Stretching zero-point energy of cyclobutanone

Consider the 6 bonds to hydrogen of cyclobutanone (SMILES O=C1CCC1), leaving out all other motion: 1 and 2 are C–H (1.102 Å, a = 1.94 Å⁻¹); 3 and 4 are C–H (1.103 Å, a = 1.94 Å⁻¹); 5 is C–H (1.099 Å, a = 1.95 Å⁻¹); 6 is C–H (1.099 Å, a = 1.95 Å⁻¹). With Δrᵢ a bond's extension and aᵢ its Morse parameter, let xᵢ = aᵢΔrᵢ ∈ ℝ, pᵢ = −i∂/∂xᵢ and yᵢ = 1 − exp(−xᵢ). Wilson's kinetic matrix and B3LYP/def2-SVP force constants, rounded and without couplings under 0.4%, give symmetric matrices g and f. In cm⁻¹, H = p·gp + y·fy, with

p·gp = 68.2(p₁² + p₂² + p₃² + p₄²) + 68.9(p₅² + p₆²) − 3.3(p₁p₃ + p₂p₄) − 3.4p₅p₆,
y·fy = 35100(y₁² + y₂²) + 35000(y₃² + y₄²) + 35300y₅² + 35200y₆² + 400(y₁y₃ + y₂y₄) + 490y₅y₆.

Bound its lowest eigenvalue E. All claims are about this model, not about experiment.

Bounds, including any figure marked "at least", are rounded outwards (lower ones down, upper ones up); within lower bounds, ε and d·η/2 are rounded up, and the bonds' energies down. The percentages below come from the printed numbers.

Uncoupled, each bond would be a Morse oscillator with energy √(gᵢᵢfᵢᵢ) − gᵢᵢ/4, in all 2·1530.1475 + 2·1527.9419 + 1542.3166 + 1540.1061 = 9198.6015. Since |2gᵢⱼpᵢpⱼ| ≤ ε(gᵢᵢpᵢ² + gⱼⱼpⱼ²) for ε = |gᵢⱼ|/√(gᵢᵢgⱼⱼ), and likewise for f, paying for the cross terms leaves the shares (0.975, 0.975, 0.975, 0.975, 0.975, 0.975) of the gᵢᵢ and (0.994, 0.994, 0.994, 0.994, 0.993, 0.993) of the fᵢᵢ. So E ≥ 2·1506.52 + 2·1504.34 + 1517.73 + 1515.55 = 9055, and with one quantum in bond 3 the next level is at least 11963.96.

Completing a square with any vector field F(x) gives p·gp ≥ div F − F·g⁻¹F. Take F = N(y − η) for a matrix N with diagonal d, so that div F = Σdᵢ(1 − yᵢ), and put η = f⁻¹d/2. What remains is a quadratic form, and

E ≥ tr N − d·η/2 whenever f − Nᵀg⁻¹N ⪰ 0.

For N = diag(1532.7, 1532.7, 1530.5, 1530.5, 1545.5, 1543.3) that matrix has the pivots 635, 635, 2.63, 2.63, 612, 2.72, and E ≥ 9215.2 − 100.15. The choice N = √(gf) makes the matrix vanish. Its trace is half the sum of the harmonic frequencies 3063.2, 3063.2, 3088.8, 3120.5, 3120.5, 3144.2, which before their rounding is at least 9300.1705. It has d = (1547.02, 1547.02, 1544.82, 1544.82, 1559.35, 1557.14) and η = (0.0219, 0.0219, 0.0219, 0.0219, 0.0219, 0.0220), whose unrounded values give d·η/2 ≤ 102.0016.

From above, take the product of exp(−bᵢ(1 − mᵢ)xᵢ + bᵢyᵢ), with b = (22.69, 22.69, 22.65, 22.65, 22.63, 22.6) and means ⟨y⟩ = m = (0.0219, 0.0219, 0.0219, 0.0219, 0.0219, 0.022). Its energy is 4548.44 (kinetic) + 4548.96 (variances) + 101.83 (m·fm). Ritz's method multiplies it by polynomials in y. Each distance below is to the best opposite bound, 9198.176955 or 9198.176956, relative to the anharmonic correction 102.0016.

method | bound | distance | time
N diagonal | ≥ 9115.05 | 81% | 20 ms
N on bonds that meet (12 entries) | ≥ 9198.1689 | 0.0079% | 30 ms
N full (36 entries) | ≥ 9198.1689 | 0.0079% | 7 ms
degree 0 (1 function) | ≤ 9199.3 | 1.1% | 30 ms
degree 2 (28 functions) | ≤ 9198.193 | 0.016% | 30 ms
degree 4 (210 functions) | ≤ 9198.176972 | 1.7×10⁻⁵% | 50 ms
degree 6 (924 functions) | ≤ 9198.176956 | 9.8×10⁻⁷% | 50 ms

Temple's inequality, with the variance 0.001176 at degree 6 and the next level's bound 11963.96, gives E ≥ 9198.176955. That beats the full N. So 9198.176955 ≤ E ≤ 9198.176956 for cyclobutanone, and the uncoupled value is too high by at least 0.42.

Forcing some entries of N to zero, and maximizing its trace again, shows what the 5 kinds of pair with the largest |NᵢⱼNⱼᵢ| are worth; the loss is the fall in the lower bound. Couplings are relative to the geometric mean of the diagonal, and the correlation of the y's is the Ritz state's.

pairs | bonds | in g | in f | correlation | loss
(1,3) (2,4) | C–H, C–H | −0.024 | 0.006 | −0.015 | 56
(5,6) | C–H, C–H | −0.025 | 0.007 | −0.016 | 27
(1,2) | C–H, C–H | 0 | 0 | 0.000 | <0.3
(1,4) (2,3) | C–H, C–H | 0 | 0 | 0.000 | <0.3
(1,5) (2,5) | C–H, C–H | 0 | 0 | 0.000 | <0.3

For other masses, recalculate the full N, and the Ritz value at degree 6 with b and m adapted to the new g. A deuteron on bond 1 makes g₁₁ = 36.75 and 8794.3888 ≤ E ≤ 8794.3974. A deuteron on bond 3 makes g₃₃ = 36.75 and 8794.9754 ≤ E ≤ 8794.9840. A deuteron on bond 5 makes g₅₅ = 37.12 and 8791.0563 ≤ E ≤ 8791.0649. A deuteron on bond 6 makes g₆₆ = 37.12 and 8791.6445 ≤ E ≤ 8791.6531. In this model deuterium therefore prefers bond 5 (C–H), by at least 0.57 cm⁻¹.

Gaps and ratios use the printed bounds unless stated. Intermediate decimals and uncertified values are each rounded from full precision. The final lower bound is from Temple's inequality.